Classical spins with off-diagonal terms on the square lattice, with J₁, J₂ and Γ₂

The infinite square lattice consists of the integer points (x, y), with metric R² = x² + y². Each site has a classical unit vector S in three dimensions, and each pair of class 1 has the energy J₁ S·S′ and each pair of class 2 has the energy J₂ S·S′ − Γ₂ n_αn_β(S_αS′_β + S_βS′_α). For the separation (x, y) from S to S′, n is the shortest integer vector along (x, y, 0), and α, β are the axes on which n is not zero.

class | R² | example | pairs per site
1 | 1 | (0,0) to (1,0) | 2
2 | 2 | (0,0) to (1,1) | 2

Bound the ground-state energy per site, E₀, for (J₁, J₂, Γ₂) = (5, 2, 3), (−6, 1, −3), (−2, −1, 1) and (2, −2, −1).

Decimal bounds are rounded outwards (lower ones down, upper ones up). Gaps come from the printed bounds.

The Luttinger–Tisza method relaxes |S| = 1 on every site to ⟨|S|²⟩ = 1 on average. The energy is then a quadratic form in Fourier modes, so E₀ ≥ min λ(k), where λ is the lowest eigenvalue of Λ = ½ Σ M e^(ik·r), summed over the separations r, with M the matrix of a bond S·MS′. Here k·r = ux + vy. The nonzero upper entries are
Λ(x,x) = Λ(y,y) = Λ(z,z) = J₁(cos u + cos v) + 2J₂ cos u cos v
Λ(x,y) = 2Γ₂ sin u sin v

Symmetric points of the zone, with some exact eigenvalues, are:
k₁ = (0°, 0°): 2J₁ + 2J₂ (×3)
k₂ = (180°, 0°): −2J₂ (×3)
k₃ = (180°, 180°): 2J₂ − 2J₁ (×3)

For (5, 2, 3), the largest singular value of M is 5 in class 1 and 5 in class 2, so term by term E₀ ≥ −2·5 − 2·5 = −20.
In floating point, λ = 14, −4, −6 at the symmetric points. The least found is −17/2, at k = (120°, 120°). A grid of N steps along each reciprocal period misses at most B(2π/N)²/8, where B sums bounds on Λ's second derivatives in those phases. With B = 30, the grids N = 8, 64, 8192 (refined only where needed, in interval arithmetic) have the least λ = −8.0711, −8.4918, −8.5000, and so prove E₀ ≥ −10.4, −8.528, −8.5001. The eigenvector there is linearly polarized.
Coplanar spins, optimized in the 28-site cell with periods (4,0), (2,7) (directions not listed), have energies per site, coupling by coupling, of (−3.1174, 0, −4.6910) and E ≤ −7.8084. So −8.5001 ≤ E₀ ≤ −7.8084. Relative to the size of the upper bound, the gaps were 156% (terms) and 8.9% (Luttinger–Tisza).

For (−6, 1, −3), the largest singular value of M is 6 in class 1 and 4 in class 2, so term by term E₀ ≥ −2·6 − 2·4 = −20.
Here λ = −10, −2, 14 at the symmetric points. The least found is −21/2, at k = (41.4°, 41.4°). With B = 28, the grids N = 8, 64, 8192 have the least λ = −10.4853, −10.4958, −10.5000, and so prove E₀ ≥ −12.7, −10.530, −10.5001. The eigenvector there is linearly polarized.
Noncoplanar spins, optimized in the 32-site cell with periods (4,4), (4,−4) (directions not listed), have energies (−10.8234, 1.6746, −0.9322) and E ≤ −10.0810. So −10.5001 ≤ E₀ ≤ −10.0810. The gaps were 98% (terms) and 4.2% (Luttinger–Tisza).

For (−2, −1, 1), the largest singular value of M is 2 in class 1 and 2 in class 2, so term by term E₀ ≥ −2·2 − 2·2 = −8.
Here λ = −6, 2, 2 at the symmetric points. The least found is −6, at k₁. With B = 12, the grids N = 8, 64, 8192 each have the least λ = −6, and so prove E₀ ≥ −6.93, −6.015, −6.0001.
Parallel spins along (1,0,0) have energies (−4, −2, 0) and E = −6. So −6.0001 ≤ E₀ ≤ −6. The gaps were 33% (terms) and 0.0017% (Luttinger–Tisza, all from the grid and rounding).

For (2, −2, −1), the largest singular value of M is 2 in class 1 and 3 in class 2, so term by term E₀ ≥ −2·2 − 2·3 = −10.
Here λ = 0, 4, −8 at the symmetric points. The least found is −8, at k₃. With B = 16, the grids N = 8, 64, 8192 each have the least λ = −8, and so prove E₀ ≥ −9.3, −8.020, −8.0001.
Collinear spins with periods (1,1), (1,−1), pointing along [0,−1,0] at (0,0); [0,1,0] at (1,0), have energies (−4, −4, 0) and E = −8. So −8.0001 ≤ E₀ ≤ −8. The gaps were 25% (terms) and 0.0013% (Luttinger–Tisza, all from the grid and rounding).